Casimir bounds for spins 1/2 on a polyhedron of 8 triangles and 4 quadrilaterals

All 10 sites have spin s = 1/2. H = Σ J Sᵢ·Sⱼ over 20 bonds:
J = 2 on 1–7, 2–3, 3–6, 3–10, 4–5, 4–6, 4–10, 6–7, 6–8, 7–10, 8–9, 8–10
J = 1 on 1–2, 1–6, 2–10, 3–4, 5–6, 5–9, 7–8, 9–10
Bound E₀, the lowest of its 1024 energies, by splitting H into solvable pieces.

Bounds are rounded outwards (lower ones down, upper ones up). Gaps, the slack and its shares come from the printed numbers.

If H is a sum of pieces, E₀ is at least the sum of their lowest eigenvalues. S(A) sums the spins on the sites A, so S(A)² = Σ s(s+1) + 2Σ Sᵢ·Sⱼ. Two such spins of sizes a and b, coupled to c (written a ⊗ b → c), have S(A)·S(B) = [c(c+1) − a(a+1) − b(b+1)]/2. Images are under the 4 symmetries generated by (1 9)(2 5)(3 4)(6 10)(7 8) and (1 5)(2 9)(3 8)(4 7).

Minimizing each bond, E₀ ≥ −8×(1/2)×(1/2 + 1) − 12×2×(1/2)×(1/2 + 1) = −24. That would need S₆·S(1,3,4,5,7,8) = −6×0.75 = −4.5, below its minimum −2.

A star is a site with some of its neighbours. A linear program shares the couplings among stars:
  0.5 S₆·S(1,3,4,5,7,8) ≥ −0.5×(1/2)×(3 + 1) = −1; likewise S₁₀·S(2,3,4,7,8,9)
  0.5 S₃·S(2,4,6,10) ≥ −0.5×(1/2)×(2 + 1) = −0.75; likewise S₄·S(3,5,6,10), S₇·S(1,6,8,10) and S₈·S(6,7,9,10)
  0.5 S₁·S(2,6,7) ≥ −0.5×(1/2)×(3/2 + 1) = −0.625; likewise S₂·S(1,3,10), S₅·S(4,6,9) and S₉·S(5,8,10)
  S₃·S(2,6,10) ≥ −(1/2)×(3/2 + 1) = −1.25; likewise S₄·S(5,6,10), S₇·S(1,6,10) and S₈·S(6,9,10)
Pairs in several pieces get their full J: 2×0.5 = 1 on 1–2, 1–6, 3–4; 1 + 2×0.5 = 2 on 1–7, 3–6, 3–10 (and pairs equivalent by symmetry). So E₀ ≥ −2×1 − 4×0.75 − 4×0.625 − 4×1.25 = −12.5. No weights do better: ⟨Sᵢ·Sⱼ⟩ = −0.5 on 1–2, 1–7, 2–3, 3–6, 4–5, 4–10, 5–9, 6–8, 7–10, 8–9; −0.25 on 1–6, 2–10, 3–4, 3–10, 4–6, 5–6, 6–7, 7–8, 8–10, 9–10 obeys all such inequalities at this energy. But it makes S(1,6,7)² = 2.25 + 2×(−2×0.25 − 0.5) = 0.25, below its minimum 0.75.

Adding triangles:
  0.5 S₃·S(2,6,10) ≥ −0.5×(1/2)×(3/2 + 1) = −0.625; likewise S₄·S(5,6,10), S₇·S(1,6,10) and S₈·S(6,9,10)
  0.5 S₁·S(2,7) ≥ −0.5×(1/2)×(1 + 1) = −0.5; likewise S₂·S(1,3), S₅·S(4,9) and S₉·S(5,8)
  0.5 S(1,6,7)² ≥ 0.5×(1/2)×(3/2) = 0.375; likewise S(2,3,10)², S(4,5,6)² and S(8,9,10)²
  0.25 S(3,4,6)² ≥ 0.25×(1/2)×(3/2) = 0.1875; likewise S(3,4,10)², S(6,7,8)² and S(7,8,10)²
  S₆·S(3,8) ≥ −(1/2)×(1 + 1) = −1; likewise S₁₀·S(4,7)
Pairs in several pieces get their full J: 2×0.5 = 1 on 1–2, 3–4; 1 + 2×0.5 = 2 on 1–7, 3–6, 3–10 (and pairs equivalent by symmetry). Subtract the squares' s(s+1) terms, 9×0.75 = 6.75. So E₀ ≥ −4×0.625 − 4×0.5 + 4×0.375 + 4×0.1875 − 2×1 − 6.75 = −11. Bicliques such as S(6,10)·S(3,4,7,8) gain nothing.

S(A)², S(B)² and S(A)·S(B) commute, so mixed pieces are solvable too, bonded or not:
  (2/5) S(6,10)·S(3,4,7,8) + (1/5) S(6,10)² + (1/10) S(3,4,7,8)² is least at 1 ⊗ 2 → 1: (2/5)×(−3) + (1/5)×2 + (1/10)×6 = −1/5
  (1/2) S(1,7)·S(2,6,10) + (49/80) S(1,7)² + (1/120) S(2,6,10)² is least at 1 ⊗ 3/2 → 1/2: (1/2)×(−5/2) + (49/80)×2 + (1/120)×(15/4) = 1/160 [4 images]
  (11/20) S₃·S(2,4,6,10) + (3/40) S(2,4,6,10)² is least at 1/2 ⊗ 1 → 1/2: (11/20)×(−1) + (3/40)×2 = −2/5 [4 images]
  (1/5) S₆·S(1,3,7,8) + (1/40) S(1,3,7,8)² is least at 1/2 ⊗ 2 → 3/2: (1/5)×(−3/2) + (1/40)×6 = −3/20 [4 images]
  −(2/5) S₁·S(3,10) + (1/10) S(3,10)² is least at 1/2 ⊗ 1 → 3/2: −(2/5)×(1/2) + (1/10)×2 = 0 [4 images]
  −(3/20) S₃·S(1,7) + (3/80) S(1,7)² is least at 1/2 ⊗ 1 → 3/2: −(3/20)×(1/2) + (3/80)×2 = 0 [4 images]
  −(1/5) S₃·S(4,5) + (1/20) S(4,5)² is least at 1/2 ⊗ 1 → 3/2: −(1/5)×(1/2) + (1/20)×2 = 0 [4 images]
  −(4/15) S₆·S(2,10) + (1/15) S(2,10)² is least at 1/2 ⊗ 1 → 3/2: −(4/15)×(1/2) + (1/15)×2 = 0 [4 images]
  −(3/10) S₃·S₈ ≥ −(3/10)×(1/2)×(1/2) = −3/40; likewise S₄·S₇
Pairs in several pieces get their full J: 2×1/2 = 1 on 1–2; 1/2 + 1/20 − 3/20 − 2/5 = 0 on 1–3; 1/2 + 1/5 + 3/20 + 2/15 + 1/60 = 1 on 1–6; 49/40 + 11/20 + 1/10 + 3/40 + 1/20 = 2 on 1–7; 3/20 + 1/20 − 1/5 = 0 on 1–8; 1/2 + 3/20 + 1/60 − 4/15 − 2/5 = 0 on 1–10; 2×11/20 + 1/5 + 2×1/20 − 2×1/5 = 1 on 3–4; 11/20 + 1/2 + 2/5 + 2×1/5 + 3/20 = 2 on 3–6, 3–10; 1/5 + 2×1/20 − 2×3/20 = 0 on 3–7; 1/5 + 2×1/20 − 3/10 = 0 on 3–8; 2/5 + 4×3/20 + 4×1/60 − 4×4/15 = 0 on 6–10 (and pairs equivalent by symmetry). Subtract the squares' s(s+1) terms, (283/30)×(3/4) = 283/40. So E₀ ≥ −1/5 + 4×1/160 − 4×2/5 − 4×3/20 − 2×3/40 − 283/40 = −48/5.

Any state's mean energy bounds E₀ from above. A collinear state with 3, 4, 7, 8 down frustrates 1–2, 1–6, 2–10, 3–4, 5–6, 5–9, 7–8, 9–10 and gives −12×0.5 + 8×0.25 = −4. In a coupled state Sᵢ acts as gᵢS(A) (projection theorem), with g = 1 at first. Joining A to B adds the energy K times the product S(A)·S(B), where K = Σ J gᵢgⱼ over the bonds between them:
  Align S(1,8) to 1: g = 1/2.
  Align S(2,6) to 1: g = 1/2.
  Align S(5,10) to 1: g = 1/2.
  Align S(7,9) to 1: g = 1/2.
  S(2,6) with S₃, 1 ⊗ 1/2 → 1/2: product (0.75 − 2 − 0.75)/2 = −1, K = 2×2×(1/2) = 2, energy −2; g scales by (2 − 1)/0.75 = 4/3 and −1/3.
  S(1,8) with S(2,3,6), 1 ⊗ 1/2 → 1/2: product (0.75 − 2 − 0.75)/2 = −1, K = 2×1×(1/2)×(2/3) + 2×(1/2)×(2/3) = 4/3, energy −4/3; g scales by (2 − 1)/0.75 = 4/3 and −1/3.
  S₄ with S(5,10), 1/2 ⊗ 1 → 1/2: product (0.75 − 0.75 − 2)/2 = −1, K = 2×2×(1/2) = 2, energy −2; g scales by (0.75 − 1)/0.75 = −1/3 and 4/3.
  S(1,2,3,6,8) with S(7,9), 1/2 ⊗ 1 → 1/2: product (0.75 − 0.75 − 2)/2 = −1, K = 2×2×(1/2)×(2/3) + 2×(−2/9)×(1/2) + 1×(1/2)×(2/3) = 13/9, energy −13/9; g scales by (0.75 − 1)/0.75 = −1/3 and 4/3.
  S(1,2,3,6,7,8,9) with S(4,5,10), 1/2 ⊗ 1/2 → 0: product (0 − 0.75 − 0.75)/2 = −0.75, K = 2×1×(2/27)×(2/3) + 1×(−1/3)×(−1/27) + 2×(−1/27)×(2/3) + 2×(−1/3)×(2/27) + 2×(2/3)×(2/3) + 2×(−2/9)×(2/3) + 2×1×(2/3)×(2/3) = 121/81, energy −121/108.
So E₀ ≤ −2×2 − 4/3 − 13/9 − 121/108 = −853/108, with S = 0.

method | certified E₀ | relative gap to −8.7752
20 bonds | ≥ −24.0000 | 173%
+ 174 stars | ≥ −12.5000 | 42%
+ 8 triangles | ≥ −11.0000 | 25%
+ 19 bicliques | ≥ −11.0000 | 25%
31 pieces as above | ≥ −9.6000 | 9.4%
best mixed pieces found (0.2 s) | ≥ −9.4630 | 7.8%
SDP, ⟨O†O⟩ ≥ 0 for O linear in the spins (15 moments, <0.1 s) | ≥ −14.9170 | 70%
SDP, O quadratic (193 moments, 0.1 s) | ≥ −8.8676 | 1.1%
collinear | ≤ −4.0000 | 54%
coupled | ≤ −7.8981 | 10%
diagonalization (blocks ≤ 90, <0.1 s) | −8.7753 to −8.7752 | 0

Uncertified ⟨Sᵢ·Sⱼ⟩, averaged over images, in the ground state (coupled state in brackets): −0.359 (−0.333) on 1–2, −0.086 (−0.185) on 1–6, −0.443 (−0.417) on 1–7, −0.027 (−0.171) on 3–4, −0.394 (−0.417) on 3–6, −0.121 (0.065) on 3–10. The last split's slack, −8.7752 + 9.6 = 0.8248, divides among its pieces by how far their means in that state (from unrounded correlations) exceed their minima:
piece | mean | minimum | share with images
0.55 S₃·S(2,4,6,10) + 0.075 S(2,4,6,10)² | −0.345 | −0.4 | 27%
0.5 S(1,7)·S(2,6,10) + 0.6125 S(1,7)² + (1/120) S(2,6,10)² | 0.046 | 1/160 | 19%
0.4 S(6,10)·S(3,4,7,8) + 0.2 S(6,10)² + 0.1 S(3,4,7,8)² | −0.083 | −0.2 | 14%
0.2 S₆·S(1,3,7,8) + 0.025 S(1,3,7,8)² | −0.126 | −0.15 | 12%
−0.4 S₁·S(3,10) + 0.1 S(3,10)² | 0.024 | 0 | 12%
−0.2 S₃·S(4,5) + 0.05 S(4,5)² | 0.015 | 0 | 7%
−0.3 S₃·S₈ | −0.058 | −0.075 | 4%
−(4/15) S₆·S(2,10) + (1/15) S(2,10)² | 0.0066 | 0 | 3%
−0.15 S₃·S(1,7) + 0.0375 S(1,7)² | 0.0032 | 0 | 2%

Diagonalization finds S = 0 for the ground state. It puts other total spins, led by 1, above −8.0864, so at least 0.6888 higher.